A local energy with a node for a Morse-like well

(a) A particle on the line has H = −d²/dx² + V with V = (1/2)e^(−3x) + (1/4)e^(−2x) − 6e^(−x) (ħ²/2m = 1). E₀ < E₁ < … are its levels. Bound the excited level E₁.
(b) As in (a), with V = (1/2)e^(−3x) + (1/4)e^(−2x) − 10e^(−x).
(c) As in (a), with V = (1/2)e^(−3x) + (1/4)e^(−2x) − 16e^(−x).

Bounds are rounded outwards (lower ones down, upper ones up). Gaps and percentages come from the rounded numbers as printed.

(a) Put y = e^(−x) > 0, so that y′ = −y and V = y³/2 + y²/4 − 6y.

Let ξ = P exp(−∫W dx) have one node. States that vanish at ξ's node form a subspace of codimension one, on which Barta's argument works on each side, so E₁ ≥ inf U with U = Hξ/ξ = V + W′ − W² + (2WP′ − P″)/P. W is chosen to cancel the pole, and primes mean d/dx.

Take P = y − 9/8 and W = 19/16 − 3y/2. Then
  2WP′ − P″ = 3y² − 27y/8 = 3y(y − 9/8)
  V + W′ − W² = y³/2 − 2y² − 15y/16 − 361/256
  U = y³/2 − 2y² + 33y/16 − 361/256
  U + 17/12 = y³/2 − 2y² + 33y/16 + 5/768 = (1/2)y(y − 2)² + y/16 + 5/768 ≥ 0
so E₁ ≥ −17/12 > −1.417.

Upper bound. The eigenvalues of H on any two-dimensional subspace, its Ritz values, lie above E₀ and E₁ in turn. Take φ = y e^(−3y/2) and the orthogonal χ = (y − 2/3)φ. Matrix elements are taken as (g, Hh) = ∫(g′h′ + Vgh). Averaging over the normalized φ², ⟨yⁿ⁺¹⟩/⟨yⁿ⟩ = (n + 2)/3, so ⟨y⟩ = 2/3, ⟨y²⟩ = 2/3, ⟨y³⟩ = 8/9, ⟨y⁴⟩ = 40/27 and ⟨y⁵⟩ = 80/27. Then
  (φ, Hφ) = ⟨y³/2 + 5y²/2 − 9y + 1⟩ = 4/9 + 5/3 − 6 + 1 = −26/9
  (φ, Hχ) = ⟨y⁴/2 + 13y³/6 − 73y²/6 + 8y − 2/3⟩ = 20/27 + 52/27 − 73/9 + 16/3 − 2/3 = −7/9
  (χ, Hχ) = ⟨y⁵/2 + 11y⁴/6 − 136y³/9 + 172y²/9 − 20y/3 + 4/9⟩ = 40/27 + 220/81 − 1088/81 + 344/27 − 40/9 + 4/9 = −40/81
  ‖χ‖² = ⟨y² − 4y/3 + 4/9⟩ = 2/3 − 8/9 + 4/9 = 2/9
The Ritz values solve (E + 26/9)(E + 20/9) = 49/18, so E₀ ≤ −23/9 − √((1/3)² + 49/18) = −23/9 − √102/6 < −4.238 and E₁ ≤ −23/9 + √((1/3)² + 49/18) = √102/6 − 23/9 < −0.872.

So −1.417 ≤ E₁ ≤ −0.872, a gap of 16% of the spacing E₁ − E₀ (3.37). Numerically (uncertified) E₁ ≈ −0.8938. On the same scale the lower bound misses it by 16%, and the upper by 0.65%.

(b) Put y = e^(−x) > 0, so that y′ = −y and V = y³/2 + y²/4 − 10y.

Take P = y − 2 and W = 5/2 − 3y/2. Then
  2WP′ − P″ = 3y² − 6y = 3y(y − 2)
  V + W′ − W² = y³/2 − 2y² − y − 25/4
  U = y³/2 − 2y² + 2y − 25/4
  U + 25/4 = y³/2 − 2y² + 2y = (1/2)y(y − 2)² ≥ 0
so E₁ ≥ −25/4 = −6.25.

Upper bound. Take φ = y³ e^(−2y) and the orthogonal χ = (y − 3/2)φ. Averaging over the normalized φ², ⟨yⁿ⁺¹⟩/⟨yⁿ⟩ = (n + 6)/4, so ⟨y⟩ = 3/2, ⟨y²⟩ = 21/8, ⟨y³⟩ = 21/4, ⟨y⁴⟩ = 189/16 and ⟨y⁵⟩ = 945/32. Then
  (φ, Hφ) = ⟨y³/2 + 17y²/4 − 22y + 9⟩ = 21/8 + 357/32 − 33 + 9 = −327/32
  (φ, Hχ) = ⟨y⁴/2 + 7y³/2 − 243y²/8 + 45y − 27/2⟩ = 189/32 + 147/8 − 5103/64 + 135/2 − 27/2 = −93/64
  (χ, Hχ) = ⟨y⁵/2 + 11y⁴/4 − 301y³/8 + 1561y²/16 − 171y/2 + 81/4⟩ = 945/64 + 2079/64 − 6321/32 + 32781/128 − 513/4 + 81/4 = −279/128
  ‖χ‖² = ⟨y² − 3y + 9/4⟩ = 21/8 − 9/2 + 9/4 = 3/8
The Ritz values solve (E + 327/32)(E + 93/16) = 2883/512, so E₀ ≤ −513/64 − √((141/64)² + 2883/512) < −11.25 and E₁ ≤ −513/64 + √((141/64)² + 2883/512) < −4.77.

So −6.25 ≤ E₁ ≤ −4.77, a gap of 23% of the spacing E₁ − E₀ (6.41). Numerically (uncertified) E₁ ≈ −4.862. On the same scale the lower bound misses it by 22%, and the upper by 1.4%.

(c) Put y = e^(−x) > 0, so that y′ = −y and V = y³/2 + y²/4 − 16y.

Take P = y − 5/2 and W = 49/12 − 11y/6. Then
  2WP′ − P″ = 11y²/3 − 55y/6 = (11y/3)(y − 5/2)
  V + W′ − W² = y³/2 − 28y²/9 + 29y/36 − 2401/144
  U = y³/2 − 28y²/9 + 161y/36 − 2401/144
  U + 143/8 = y³/2 − 28y²/9 + 161y/36 + 173/144 = (y − 13/4)²(y/2 + 119/1440) + (9/160)(y − 29/12)² ≥ 0
so E₁ ≥ −143/8 > −17.88.

Upper bound. Take φ = y^(9/2) e^(−2y) and the orthogonal χ = (y − 9/4)φ. Averaging over the normalized φ², ⟨yⁿ⁺¹⟩/⟨yⁿ⟩ = (n + 9)/4, so ⟨y⟩ = 9/4, ⟨y²⟩ = 45/8, ⟨y³⟩ = 495/32, ⟨y⁴⟩ = 1485/32 and ⟨y⁵⟩ = 19305/128. Then
  (φ, Hφ) = ⟨y³/2 + 17y²/4 − 34y + 81/4⟩ = 495/64 + 765/32 − 153/2 + 81/4 = −1575/64
  (φ, Hχ) = ⟨y⁴/2 + 25y³/8 − 729y²/16 + 405y/4 − 729/16⟩ = 1485/64 + 12375/256 − 32805/128 + 3645/16 − 729/16 = −639/256
  (χ, Hχ) = ⟨y⁵/2 + 2y⁴ − 1747y³/32 + 13681y²/64 − 567y/2 + 6561/64⟩ = 19305/256 + 1485/16 − 864765/1024 + 615645/512 − 5103/8 + 6561/64 = −9423/1024
  ‖χ‖² = ⟨y² − 9y/2 + 81/16⟩ = 45/8 − 81/8 + 81/16 = 9/16
The Ritz values solve (E + 1575/64)(E + 1047/64) = 45369/4096, so E₀ ≤ −1311/64 − √((33/8)² + 45369/4096) < −25.78 and E₁ ≤ −1311/64 + √((33/8)² + 45369/4096) < −15.18.

So −17.88 ≤ E₁ ≤ −15.18, a gap of 26% of the spacing E₁ − E₀ (10.5). Numerically (uncertified) E₁ ≈ −15.281. On the same scale the lower bound misses it by 25%, and the upper by 0.96%.